Grand potential of free fermions on the square–hexagon–dodecagon lattice with two types of bond at T = 1/2

The infinite square–hexagon–dodecagon lattice has sites A to L in each cell (r₁,r₂). With a bare letter meaning cell 0, the bonds of type 1 are the translates of A–B, A–L(0,−1), B–K(1,−1), C–D, C–E, D–F, E–H, F–I, G–J(−1,0), G–K, H–I and J–L; those of type 2 are the translates of A–C, B–D, E–G, F–J, H–K and I–L. Spinless fermions hop with the one-particle matrix h, whose elements are −2 on type 1 and −1 on type 2, with site energies 1 on A and −1 on B, C, D, E, F, G, H, I, J, K, L measured from the chemical potential. With Boltzmann's constant 1, bound W = −5/12 − T ln 2 − Ω, where Ω is the grand potential per site.

Bounds are rounded outwards (lower ones down, upper ones up), and the gaps between them come from the printed numbers.

Over h's eigenvalues ε, Ω = ⟨ε⟩/2 − T⟨ln 2cosh(ε/2T)⟩. So W is the mean of g(x) = (1/2) ln cosh(√x) over the spectrum of x = h². As a sum of T ln(1 + x/ν²) over Matsubara frequencies ν, g has derivatives of alternating sign. The largest absolute row sum of h is 6, so x ≤ 36.

Summing the squares in a row of hᵏ gives the diagonal of h²ᵏ.
At A, h²: 2×2² + 2×1² = 10; h⁴: 10² + 3×4² + 2×2² = 156; h⁶: 32² + 30² + 22² + 16² + 10² + 2×8² + 6×4² + 3×2² = 3000.
At B, h²: 2×2² + 2×1² = 10; h⁴: 10² + 4×4² + 3×2² = 176; h⁶: 34² + 32² + 24² + 20² + 16² + 12² + 3×8² + 2×6² + 4×4² + 2² = 3888.
At C, h²: 2×2² + 2×1² = 10; h⁴: 10² + 5×4² + 2×2² = 188; h⁶: 36² + 34² + 26² + 22² + 16² + 2×12² + 3×8² + 6² + 3×4² + 2×2² = 4440.
At D, J and K, h²: 2×2² + 2×1² = 10; h⁴: 10² + 5×4² + 3×2² = 192; h⁶: 36² + 34² + 28² + 24² + 16² + 2×12² + 2×8² + 2×6² + 4×4² + 2² = 4624.
At E and I, h²: 2×2² + 2×1² = 10; h⁴: 10² + 5×4² + 3×2² = 192; h⁶: 36² + 34² + 28² + 24² + 16² + 3×12² + 2×8² + 6² + 3×4² + 2×2² = 4720.
At F, G and H, h²: 2×2² + 2×1² = 10; h⁴: 10² + 5×4² + 3×2² = 192; h⁶: 36² + 34² + 28² + 24² + 16² + 3×12² + 2×8² + 2×6² + 3×4² + 2² = 4752.
At L, h²: 2×2² + 2×1² = 10; h⁴: 10² + 4×4² + 3×2² = 176; h⁶: 36² + 30² + 24² + 20² + 16² + 2×12² + 2×8² + 6² + 4×4² + 2×2² = 3952.

For k = 0, 1, …, the moments mₖ = ⟨xᵏ⟩ begin 1, 10, 186, 4404, 117944, 10143440/3, 100896608, 9262328000/3. The means of (36 − x)xᵏ begin 26, 174, 2292, 40600, 2594512/3, 20824672.

A Gauss, Radau or Lobatto rule replaces the spectrum by a few weighted nodes with the same moments up to order K, fixing none, one or both ends of x's range as nodes. The others are the roots of a polynomial that is orthogonal under the weight which vanishes at those ends. The rule integrates a Hermite interpolant of g, whose remainder has one sign, so rules with a node at 0 give lower bounds and the others upper bounds.
K = 1: Lobatto gives (13/18) g(0) + (5/18) g(36), so W ≥ 0.737.
   Gauss gives g(10), so W ≤ 1.236.
K = 2: Radau gives (43/93) g(0) + (50/93) g(93/5), so W ≥ 0.973.
   Radau gives (338/381) g(87/13) + (43/381) g(36) ≈ 0.84254 + 0.29947, so W ≤ 1.143.
K = 3: Lobatto gives 0.3553 g(0) + 0.57866 g(382/29) + 0.066046 g(36) ≈ 0 + 0.8497 + 0.1752, so W ≥ 1.024.
   Gauss, from the roots of 43x² − 1272x + 4722, gives 0.7295 g(4.353) + 0.2705 g(25.23) ≈ 0.514 + 0.586, so W ≤ 1.100.
K = 4: Radau, from the roots of 2361x² − 90074x + 635592, gives 0.2738 g(0) + 0.56114 g(9.3457) + 0.16510 g(28.805) ≈ 0 + 0.6639 + 0.3858, so W ≥ 1.049.
   Radau, from the roots of 7329x² − 164198x + 452784, gives 0.62067 g(3.2205) + 0.3363 g(19.18) + 0.04307 g(36) ≈ 0.3503 + 0.6199 + 0.1143, so W ≤ 1.085.
K = 5: Lobatto, from the roots of 28299x² − 897289x + 5216362, gives 0.2362 g(0) + 0.5316 g(7.668) + 0.2035 g(24.04) + 0.02867 g(36) ≈ 0 + 0.553 + 0.428 + 0.076, so W ≥ 1.057.
   Gauss, from the roots of 260997x³ − 12120170x² + 134244072x − 237519888, gives 0.4945 g(2.177) + 0.38638 g(13.659) + 0.11914 g(30.602) ≈ 0.2060 + 0.5802 + 0.2882, so W ≤ 1.075.

Gaps are relative to the last row's midpoint, W ≈ 1.07, and some odd K are skipped.
K | W ≥ | W ≤ | gap/W
6 | 1.0628 | 1.0715 | 0.81%
7 | 1.0643 | 1.0689 | 0.43%
8 | 1.0654 | 1.0679 | 0.23%
10 | 1.06624 | 1.06692 | 0.064%
12 | 1.06649 | 1.06670 | 0.020%
14 | 1.066576 | 1.066633 | 0.0053%
16 | 1.066596 | 1.066614 | 0.0017%
18 | 1.0666018 | 1.0666074 | 0.00052%
20 | 1.0666037 | 1.0666055 | 0.00017%
These rules and 20 exact moments took 0.9 s. The high-temperature series begins 5/2 − 31/4 + 734/15 − 250631/630 ≈ −354.1, with growing terms. Over a range of T, K = 8 gives:
T | W ≥ | W ≤
2 | 0.536141 | 0.536143
1 | 0.826256 | 0.826304
1/2 | 1.0654 | 1.0679
1/4 | 1.208 | 1.222
1/8 | 1.281 | 1.307

Now reverse the hopping's sign on the C–D bonds.
The moments become 1, 10, 542/3, 4036, 100152, 7909520/3, …, first differing at m₂. With the same K for both models, it takes K = 8 to prove that this lowers Ω, by W ≥ 1.0700 against the old bound, W ≤ 1.0679.